Electrons at fillings 1/7, 1/3 and 3/7 of the n = 1 Landau level, near a stronger dielectric

Spin-polarized electrons on the infinite plane are confined to the n = 1 Landau level, with ν particles per flux quantum. Lengths are in magnetic lengths ℓ, and energies in e²/ℓ. A half-space with 9 times the host's permittivity begins at distance 0.8, which gives each unit charge an image −0.8. The pair potential is v(r) = 1/r − 0.8/√(r² + 2.56), with transform v̂(k) = 2π(1 − 0.8 exp(−1.6k))/k. The level's form factor is F = 1 − (1/2)x, with x = k². We bound ε, the least interaction energy per particle less the uniform mean field, in this projected model.

Bounds are rounded outwards: lower ones and their terms down, and upper ones (the trial states' energies) up. Gaps and percentages come from the printed numbers.

The guiding centres Rⱼ have a structure factor s = ⟨|Σⱼ exp(ik·Rⱼ)|²⟩/N ≥ 0, averaged over angles and without the mean density's peak. Write x = k² and [f] = ∫s f exp(−x/2) dx. A particle has on average aₘ = 2ν − 2(−1)ᵐ + [Lₘ] ≥ 0 partners of relative angular momentum m, with Laguerre's Lₘ(x). The statistics make aₘ = 0 for even m. With U = (1 − (1/2)x)² v̂/(4π), ε = ε₀ + [U]/2, where ε₀ = −½∫U exp(−x/2) dx = −0.31466, rounded down. Since s ≥ 0, any W ≤ U has [W] ≤ [U]. A certificate is a W whose moment the constraints bound from below. Interval arithmetic proves each inequality for all x > 0.

Those are the pair constraints. For three-fermion operators O, ⟨O†O + OO†⟩ ≥ 0 gives matrix conditions on the same unknowns. T2 is for a pair with odd m and a hole with angular momentum j about it, up to some m + j. Its diagonal is aₘ/4 + [ψ] ≥ 1, where ψ = 2(i!/(i + l)!) xˡ Lᵢ⁽ˡ⁾(x)² exp(−x/2), i = min(m, j) and l = |m − j|. T1 is for three particles, up to some total angular momentum, and starts with 3a₁ + a₃ ≥ 16 − 16/(3ν).

ν = 1/7.
W = 0.162L₀ + 0.043L₁ + 0.117L₂ + 0.023L₃ = 0.345 − 0.346x + 0.186x²/2 − 0.023x³/6 ≤ U

x | 0.5 | 1 | 1.5 | 2 | 4 | 7.3 | 10 | 15
U | 0.2951 | 0.1048 | 0.0226 | 0 | 0.2418 | 1.286 | 2.517 | 5.446
W | 0.1948 | 0.0882 | 0.0223 | −0.0057 | 0.2037 | 1.284 | 2.352 | 3.143

So [W] = 0.426 − 0.69ν + 0.043a₁ + 0.023a₃, and ε ≥ −0.31466 + 0.16371 = −0.15095.

ν = 1/3. Use T2 for m = 1 and j = 2, with ψ = x(2 − x)² exp(−x/2). The optimum with pair constraints alone violates it, with a₁/4 + [ψ] = 0.768.
W = 0.095L₀ + 0.00675L₁ + 0.086L₂ + 0.007L₃ + 0.027ψ = 0.19475 − 0.19975x + 0.107x²/2 − 0.007x³/6 + 0.027ψ ≤ U

x | 0.5 | 1 | 2 | 4 | 6.3 | 11.6 | 15
U | 0.2951 | 0.1048 | 0 | 0.2418 | 0.9075 | 3.371 | 5.446
W | 0.1318 | 0.0637 | −0.0001 | 0.2355 | 0.9028 | 3.343 | 5.336

So [W] = 0.3615 − 0.3895ν + 0.007a₃ + 0.027(a₁/4 + [ψ] − 1), and ε ≥ −0.31466 + 0.11583 = −0.19883.

ν = 3/7. Use T2 for m = 1 and j = 2, with ψ = x(2 − x)² exp(−x/2). The optimum with pair constraints alone violates it, with a₁/4 + [ψ] = 0.694.
W = 0.1034L₀ + 0.01435L₁ + 0.0878L₂ + 0.0071L₃ + 0.031ψ = 0.21265 − 0.21125x + 0.1091x²/2 − 0.0071x³/6 + 0.031ψ ≤ U

x | 0.5 | 1 | 1.8 | 4 | 6.6 | 11.9 | 15
U | 0.2951 | 0.1048 | 0.0034 | 0.2418 | 1.016 | 3.540 | 5.446
W | 0.1477 | 0.0736 | 0.0031 | 0.2318 | 1.014 | 3.524 | 5.367

So [W] ≥ 0.19605 + 0.0049a₃ + 0.031(a₁/4 + [ψ] − 1) + 0.0022(3a₁ + a₃ − 32/9), and ε ≥ −0.31466 + 0.09802 = −0.21664.

Upper bounds come from Hartree–Fock states. Uniform occupation gives νε₀, and each density wave adds its direct energy less its exchange.

State | ν = 1/7 | ν = 1/3 | ν = 3/7
uniform occupation | −0.0449 | −0.1048 | −0.1348
stripes | −0.1057 (period 5.6) | −0.1677 (period 4.9) | −0.1907 (period 5)
triangular Wigner crystal | −0.1232 | −0.1728 | −0.1874
triangular crystal of 2-particle bubbles | −0.0739 | −0.1705 | −0.1943
triangular crystal of 3-particle bubbles | – | −0.1484 | −0.1844

Optimized lower bounds follow, first from the pair constraints up to a given m, and last with one group of them left out.

Constraints | ν = 1/7 | ν = 1/3 | ν = 3/7 | Time
s ≥ 0 alone | −0.3147 | −0.3147 | −0.3147 | –
m ≤ 1 | −0.3147 | −0.3147 | −0.3147 | 0.04 s
m ≤ 3 | −0.1506 | −0.2018 | −0.2213 | 0.06 s
m ≤ 5 | −0.1333 | −0.2014 | −0.2212 | 0.2 s
m ≤ 7 | −0.1289 | −0.2011 | −0.2212 | 0.09 s
m ≤ 11 | −0.1276 | −0.2007 | −0.2207 | 0.2 s
m ≤ 15 | −0.1276 | −0.2005 | −0.2206 | 0.2 s
m ≤ 19 | −0.1275 | −0.2005 | −0.2206 | 0.2 s
pairs and T1 to 15 | −0.1275 | −0.2005 | −0.2157 | 0.3 s
pairs and T2 to 4 | −0.1275 | −0.1979 | −0.2161 | 0.2 s
pairs and T2 to 10 | −0.1275 | −0.1929 | −0.2111 | 0.4 s
pairs and T1 to 15 and T2 to 16 | −0.1274 | −0.1907 | −0.2087 | 1.7 s
m ≤ 19 without the statistics' zeros | −0.1276 | −0.2008 | −0.2210 | –
m ≤ 19 without aₘ ≥ 0 | −0.1790 | −0.2092 | −0.2242 | –

With gaps relative to the best trial state's gain over uniform occupation:
At ν = 1/7, −0.1274 ≤ ε ≤ −0.1232 (5.4%); T1 and T2 close 2.3% of the gap that pairs leave.
At ν = 1/3, −0.1907 ≤ ε ≤ −0.1728 (26%); T1 and T2 close 35% of the gap that pairs leave.
At ν = 3/7, −0.2087 ≤ ε ≤ −0.1943 (24%); T1 and T2 close 45% of the gap that pairs leave.

The first amplitudes at the relaxations' optima are uncertified, and 0 means under 0.0005.

m | 1 | 3 | 5 | 7
pseudopotential Vₘ | 0.165 | 0.113 | 0.0645 | 0.0483
ν = 1/7: aₘ with pair constraints | 0 | 0 | 0 | 0
with T1 and T2 | 0 | 0 | 0 | 0
in the best trial state | 0 | 0.01 | 0.10 | 0.39
ν = 1/3: aₘ with pair constraints | 0.13 | 0 | 5.07 | 1.26
with T1 and T2 | 0.60 | 0 | 2.87 | 1.67
in the best trial state | 0.28 | 1.40 | 2.08 | 1.52
ν = 3/7: aₘ with pair constraints | 0.88 | 0 | 5.19 | 1.67
with T1 and T2 | 1.16 | 0.43 | 3.06 | 1.86
in the best trial state | 1.21 | 1.09 | 1.88 | 2.22